Bounds on the pair-binding energy of a Möbius ladder with 4 rungs in the attractive Hubbard model

The eight sites have one orbital each, and the 12 bonds are 1–2–…–8, 1–5, 1–8, 2–6, 3–7 and 4–8. The Hamiltonian is H = −t Σ hᵢⱼ + U Σ nᵢ↑nᵢ↓, where hᵢⱼ = Σσ (c†ᵢσ cⱼσ + h.c.) hops along a bond. Here t = 1 and U = −3, so energies are in units of t.

E(N) is the lowest energy of this finite lattice model with N electrons and any spin. We bound Δ = E(8) + E(6) − 2E(7).

Bounds are rounded outwards (lower ones down, upper ones up, after a tiny safety margin that can shift even round values). Differences and percentages come from the printed numbers.

The one-electron levels are −3, −1 (twice), −0.414 (twice), 1 and 2.414 (twice), so seven free electrons leave an open shell, with one in the two orbitals at −0.414.

energy | N = 6 | N = 7 | N = 8 | second difference
free electrons | −10.000 | −10.414 | −10.828 | 0.000
least interaction energy | −9 | −9 | −12 | −3
best determinant found (upper bounds) | −13.907 | −15.317 | −17.463 | −0.736
Lanczos vector (upper bounds) | −14.888 | −16.067 | −18.541 | −1.295

The Lanczos vectors have spins 0, 1/2 and 0. To prove Δ < 0, a lower bound on E(7) must exceed the mean of its neighbours' upper bounds, −16.7145. For each N we minimize ⟨H⟩ over moments for which ⟨A†B⟩ is a positive semidefinite matrix and ⟨A†(Σnᵢ − N)⟩ = 0, averaging over the 16 permutations of the sites that preserve H, and verify the dual solution in interval arithmetic. For N = 7 every multiplet has a member with total Sᶻ = ½, so that is fixed too. At odd N, operators that lead to an impossible sector are set to annihilate the state. Rung 0 draws A and B from 1, cᵢσ, nᵢ, nᵢ↑nᵢ↓, cᵢ↑cᵢ↓ and the spins Sᵢ, and each later rung adds a family, all together with adjoints, spin-rotated images and i ↔ j.

rung | added | most moments | seconds | E(6) ≥ | E(7) ≥ | E(8) ≥ | Δ ≥ | Δ ≤
0 | – | 43 | 0.1 | −19.001 | −19.415 | −22.829 | −9.696 | 5.401
1 | nᵢ↓cᵢ↑ on the 8 sites | 59 | 0.1 | −15.697 | −17.284 | −19.501 | −3.064 | 1.139
2 | c†ⱼ↓cᵢ↑cᵢ↓ on the 12 bonds | 134 | 0.3 | −15.629 | −17.138 | −19.391 | −2.886 | 0.847
3 | nᵢcⱼ↑ on the 12 bonds | 251 | 0.6 | −15.150 | −16.582 | −18.868 | −1.884 | −0.265
4 | c†ᵢσ cⱼσ′ and cᵢσ cⱼσ′ on the 12 bonds | 357 | 0.9 | −15.140 | −16.577 | −18.854 | −1.860 | −0.275
5 | c†ₖ↓cᵢ↑cᵢ↓ on the 16 pairs i, k two bonds apart | 546 | 2.4 | −15.050 | −16.467 | −18.755 | −1.671 | −0.495
6 | nᵢcₖ↑ on the 16 pairs i, k two bonds apart | 639 | 4.4 | −14.999 | −16.351 | −18.687 | −1.552 | −0.727
7 | Sᶻᵢcⱼ↑ + S⁻ᵢcⱼ↓ on the 12 bonds | 885 | 10 | −14.983 | −16.325 | −18.677 | −1.526 | −0.779

Rung 3 is the first to prove Δ < 0, so no chemical potential makes N = 7 the ground state. Moving one electron between two separate copies that hold 7 each lowers their total energy by 0.779 to 1.526. Rung 7 shows that the determinants' −0.736 is too high. The last brackets on the three energies are 0.095, 0.258 and 0.136 wide, which makes that on Δ 0.747 wide, or 58% of the trial states' |Δ|.

Rung 7 gives these bounds when it is told less about the sector. With only the mean number fixed, it admits an equal mixture of 6 and 8 electrons, so no list of operators could prove Δ < 0.

rung 7 with | E(6) ≥ | E(7) ≥ | E(8) ≥ | Δ ≥ | Δ ≤
no condition on Sᶻ | −14.983 | −16.869 | −18.677 | −1.526 | 0.309
only ⟨Σnᵢ⟩ = N | −14.983 | −16.869 | −18.677 | −1.526 | 0.309

These are some of the last rung's uncertified moments, with the symmetry-averaged trial states' in brackets.

moment | N = 6 | N = 7 | N = 8
⟨n₁⟩ | 0.750 (0.750) | 0.875 (0.875) | 1.000 (1.000)
Σ⟨nᵢ↑nᵢ↓⟩ | 2.107 (2.081) | 2.342 (2.229) | 2.998 (2.963)

Around other electron numbers, rung 7 gives:

N | E(N) ≥ | E(N) ≤ | Δ ≥ | trial Δ | Δ ≤
3 | −8.174 | −8.137 | – | – | –
4 | −10.951 | −10.896 | 1.215 | 1.435 | 1.545
5 | −12.403 | −12.220 | −1.494 | −1.344 | −0.978
6 | −14.983 | −14.888 | 1.048 | 1.489 | 1.679
7 | −16.325 | −16.067 | −1.526 | −1.295 | −0.779
8 | −18.677 | −18.541 | 0.876 | 1.330 | 1.602
9 | −19.881 | −19.685 | −1.361 | −1.178 | −0.786
10 | −22.054 | −22.007 | 1.562 | 1.804 | 1.898
11 | −22.571 | −22.525 | – | – | –